The ground-state spin of spins 5/2 on a ring of 15 with second-neighbour bonds

All 15 sites have spin s = 5/2. H = Σ J Sᵢ·Sⱼ over 30 bonds:
J = 4 on 1–3, 1–14, 2–4, 2–15, 3–5, 4–6, 5–7, 6–8, 7–9, 8–10, 9–11, 10–12, 11–13, 12–14, 13–15
J = 1 on 1–2, 1–15, 2–3, 3–4, 4–5, 5–6, 6–7, 7–8, 8–9, 9–10, 10–11, 11–12, 12–13, 13–14, 14–15
Without diagonalizing, which total spin from 1/2 to 75/2 has the least energy E(S)? M is the total Sᶻ.

Bounds are rounded outwards (lower ones down, upper ones up). Differences and the percentage come from the printed bounds.

Lieb–Mattis fails on the loop 1–2–3–1, with its 3 antiferromagnetic bonds. A best collinear state turns 2, 3, 6, 7, 10, 11, 14 down and frustrates 1–15, 2–3, 4–5, 6–7, 8–9, 10–11, 12–13, 13–15, for an energy −468.75 + 2×68.75 = −331.25 and |M| = 5/2. A matrix-product state certifies E(1/2) ≤ −433.92. Any sector with a lower bound above that is out.

Split H − 17.75M into solvable pieces and their symmetry images, whose minima add up to a lower bound. S(A) sums the spins on the sites A, and a ⊗ b → c gives the sizes of two spins and of their sum. M′ is a piece's own M:
  3.5 S₁·S₃ − 7M′ is least at 5/2 ⊗ 5/2 → 1: 3.5×(−7.75) − 7×1 = −34.125 [15 images]
  0.25 S(1,2,3)² − 1.25M′ is least at spin 3/2: 0.25×3.75 − 1.25×(3/2) = −0.9375 [15 images]
Bonds in several pieces get their full J: 2×0.5 = 1 on 1–2; 3.5 + 0.5 = 4 on 1–3 (and bonds equivalent by symmetry). The pieces' fields total 2×7 + 3×1.25 = 17.75 on every site. Subtract the squares' s(s+1) terms, 98.4375. The sum is −15×34.125 − 15×0.9375 − 98.4375 = −624.375, so at M = S, E(S) ≥ −624.375 + 17.75S. That reaches −433.92 at S ≈ 10.73, and excludes S ≥ 23/2.

A moment bound minimizes ⟨H⟩ requiring only ⟨O†O⟩ ≥ 0 for spin polynomials O of a given degree (at degree 3, scalars and vectors on connected sites), and that S² acts as S(S+1) in the moments used. Optimality adds two facts about a sector's lowest state: ⟨[H, Sᵢ·Sⱼ×Sₖ]⟩ = 0, and ⟨[O, [H, O]]⟩ ≥ 0 for O = Σ c Sᵢ·Sⱼ. Certified bounds on E(S) (costs are for S = 1/2), with a dash where one wasn't run:
S | multiplets | degree 1 (7 moments, <0.1 s) ≥ | degree 2 (231, 0.3 s) ≥ | + optimality (231, 0.4 s) ≥ | + degree 3 (1185, 4 s) ≥ | trial ≤
1/2 | 6.1×10⁸ | −526.80 | −438.06 | −437.38 | −435.58 | −433.92
3/2 | 1.2×10⁹ | −525.00 | −436.34 | −435.60 | −433.78 | −430.68
5/2 | 1.7×10⁹ | −521.99 | −433.36 | – | – | –
7/2 | 2.1×10⁹ | −517.78 | −429.09 | – | – | –
9/2 | 2.3×10⁹ | −512.37 | −423.53 | – | – | –
11/2 | 2.5×10⁹ | −505.76 | −416.65 | – | – | –
13/2 | 2.5×10⁹ | −497.95 | −408.45 | – | – | –
15/2 | 2.5×10⁹ | −488.93 | −398.94 | – | – | –
17/2 | 2.3×10⁹ | −478.71 | −388.12 | – | – | –
19/2 | 2.1×10⁹ | −467.29 | −376.00 | – | – | –
21/2 | 1.8×10⁹ | −454.66 | −362.59 | – | – | –
The spins not listed are already excluded.

Degree 1 removes none; degree 2 removes S = 5/2 to 21/2; optimality removes none; degree 3 removes S = 3/2. E(1/2) is enclosed to 1.66 (0.38% of 433.92). So the ground state has S = 1/2, and not the collinear 5/2. The lowest level of another spin lies between −433.78 + 433.92 = 0.14 and −430.68 + 435.58 = 4.9 higher. In H − hM, no higher spin crosses before h = 0.14.

Uncertified, symmetrized ⟨Sᵢ·Sⱼ⟩ at S = 1/2 in the last relaxation (trial state in brackets), for one bond of each symmetry class: −0.61 (−0.62) on 1–2, −7.11 (−7.08) on 1–3.